The low levels of an electron and 11 charges in a centred pentagonal sandwich

Centre 1 (charge 4) is at (0,0,0); centres 2–6 (charge −0.1) are at height z = 3.2, 2.4 from the z axis, at azimuths 0°, 72°, …, 288°; centres 7–11 (charge −0.1) are at height z = −3.2, 2.4 from the z axis, at azimuths 36°, 108°, …, 324°. They are held fixed. An electron in ℝ³, at distances r₁, …, r₁₁ from them, has H = −½Δ − 4/r₁ + 0.1/r₂ + … + 0.1/r₁₁ in atomic units. Which levels lie below −0.5, and in what order?

Bounds are rounded outwards (lower ones down, upper ones up). Gaps come from the printed bounds.

The point group D₅d makes the sites within {2–11} equivalent. Its 8 symmetry sectors are named here by a function that belongs to each, about the centroid, (s) being the invariant one and φ the azimuth; (x,y), (xy), (xz) and (xyz) are 2-fold. The second level of (s) is called 2(s). One s orbital on each of the 11 sites spans 2×(s), (x,y), (z), (xy), (xz) and (xyz), and the 33 p orbitals span 2×(s), 4×(x,y), 3×(z), 3×(xy), 3×(xz), 3×(xyz), (sin 5φ) and (z sin 5φ).

Charge 4 alone has shells at −8, −2 and −8/9, and the others add 0.250 at its site. First-order perturbation theory within each shell is uncertified, and its states, described in brackets, needn't resemble the true ones. Matched to each sector's levels by rank, it puts 1(s) (1s) near −7.750, 1(x,y) (2p) near −1.753, 2(s) (2s) near −1.750, 1(z) (2p) near −1.745, 3(s) (mostly 3s) near −0.6646, 2(x,y) (3p) near −0.6588, 1(xy) (3d) near −0.6566, 1(xz) (3d) near −0.6322, 2(z) (3p) near −0.6216 and 4(s) (mostly 3d) near −0.6168.

By Birman–Schwinger, the levels below −(1)²/2 are as many as the eigenvalues above 1 of Σ ZᵢPᵢₙ/n, where Zᵢ is site i's charge and Pᵢₙ projects on its shell n of Sturmians (hydrogen orbitals with exponent 1) in the inner product of −½Δ + 0.5. Past shell N, 0 ≤ 1/n ≤ 1/(N+1). The count is largest with 1/(N+1) for the charge 4 and 0 for the negative ones, and smallest the other way round. The larger count is finite once 4/(N+1) < 1, from N = 4 on. Interval arithmetic gives these numbers of levels in each sector, and of states in all:
N | (s) | (x,y) | (z) | (xy) | (xz) | others | states | time
2 | ≥2 | ≥1 | ≥1 | ≥0 | ≥0 | ≥0 | ≥5 | 8 ms
3 | ≥4 | ≥2 | ≥2 | ≥1 | ≥1 | ≥0 | ≥14 | 10 ms
4 | 4 | 2 | 2 | 1 | 1 | 0 | 14 | 30 ms
So exactly 14 states, not counting spin, lie below −0.5.

Moving the exponent from 1 until a count changes encloses each level E.
level | N=4 (0.1 s) | N=8 (0.5 s) | N=11 (2.8 s) | functions | last gap/(−E)
1(s) | [−8.00, −7.21] | [−7.99, −7.55] | [−7.90, −7.64] | 332 | 3%
2(s) | [−1.91, −1.58] | [−1.80, −1.67] | [−1.787, −1.704] | 332 | 5%
3(s) | [−0.791, −0.597] | [−0.687, −0.641] | [−0.678, −0.650] | 332 | 4%
4(s) | [−0.744, −0.547] | [−0.649, −0.595] | [−0.631, −0.605] | 332 | 4%
1(x,y) | [−1.98, −1.60] | [−1.84, −1.72] | [−1.788, −1.739] | 556 | 3%
2(x,y) | [−0.753, −0.582] | [−0.703, −0.635] | [−0.688, −0.648] | 556 | 6%
1(z) | [−1.96, −1.59] | [−1.83, −1.71] | [−1.781, −1.731] | 328 | 3%
2(z) | [−0.720, −0.539] | [−0.666, −0.595] | [−0.653, −0.608] | 328 | 7%
1(xy) | [−0.820, −0.607] | [−0.689, −0.650] | [−0.668, −0.655] | 555 | 2%
1(xz) | [−0.784, −0.577] | [−0.668, −0.624] | [−0.645, −0.630] | 557 | 2%
Of 37 pairs of levels in different sectors, these columns order 20, 21 and 26. N = 11 proves 1(s) < (1(x,y), 2(s), 1(z), not fully ordered) < (2(x,y), 3(s), 1(xy), 2(z), 1(xz), 4(s), not fully ordered).

The counts are also what Lehmann's method needs. If (H−λ)(H+0.5) is negative on the span of m independent trial functions of a sector, the top m of its counted levels lie above λ. With Ritz's upper bounds, even-tempered s, p, d and f Gaussians of that symmetry give
1(s) in [−7.75033, −7.74998], 2(s) in [−1.75043, −1.75010], 3(s) in [−0.66744, −0.66654] and 4(s) in [−0.6195, −0.6179] (150 functions, 28 s);
1(x,y) in [−1.75287, −1.75271] and 2(x,y) in [−0.66186, −0.66137] (171 functions, 172 s);
1(z) in [−1.74479, −1.74465] and 2(z) in [−0.62443, −0.62384] (126 functions, 27 s);
1(xy) in [−0.65850, −0.65766] (161 functions, 162 s);
1(xz) in [−0.63401, −0.63322] (161 functions, 164 s).
Taking the better of each pair of bounds, 1(s) < 1(x,y) < 2(s) < 1(z) < 3(s) < 2(x,y) < 1(xy) < 1(xz) < 2(z) < 4(s).

The first excitation, to 1(x,y), costs between 5.99 and 6.00. Among the pairs of levels in different sectors that the first-order estimate orders, these bounds confirm 37 and reverse none.

With all lengths times 1.5, N = 11 gives 1(s) in [−8.00, −7.66], 1(x,y) in [−1.900, −1.805], 2(s) in [−1.861, −1.775], 1(z) in [−1.898, −1.803], 3(s) in [−0.749, −0.714], 2(x,y) in [−0.759, −0.704], 1(xy) in [−0.753, −0.720], 1(xz) in [−0.746, −0.712], 2(z) in [−0.745, −0.688] and 4(s) in [−0.731, −0.688]. These enclosures don't show that any pair changes order.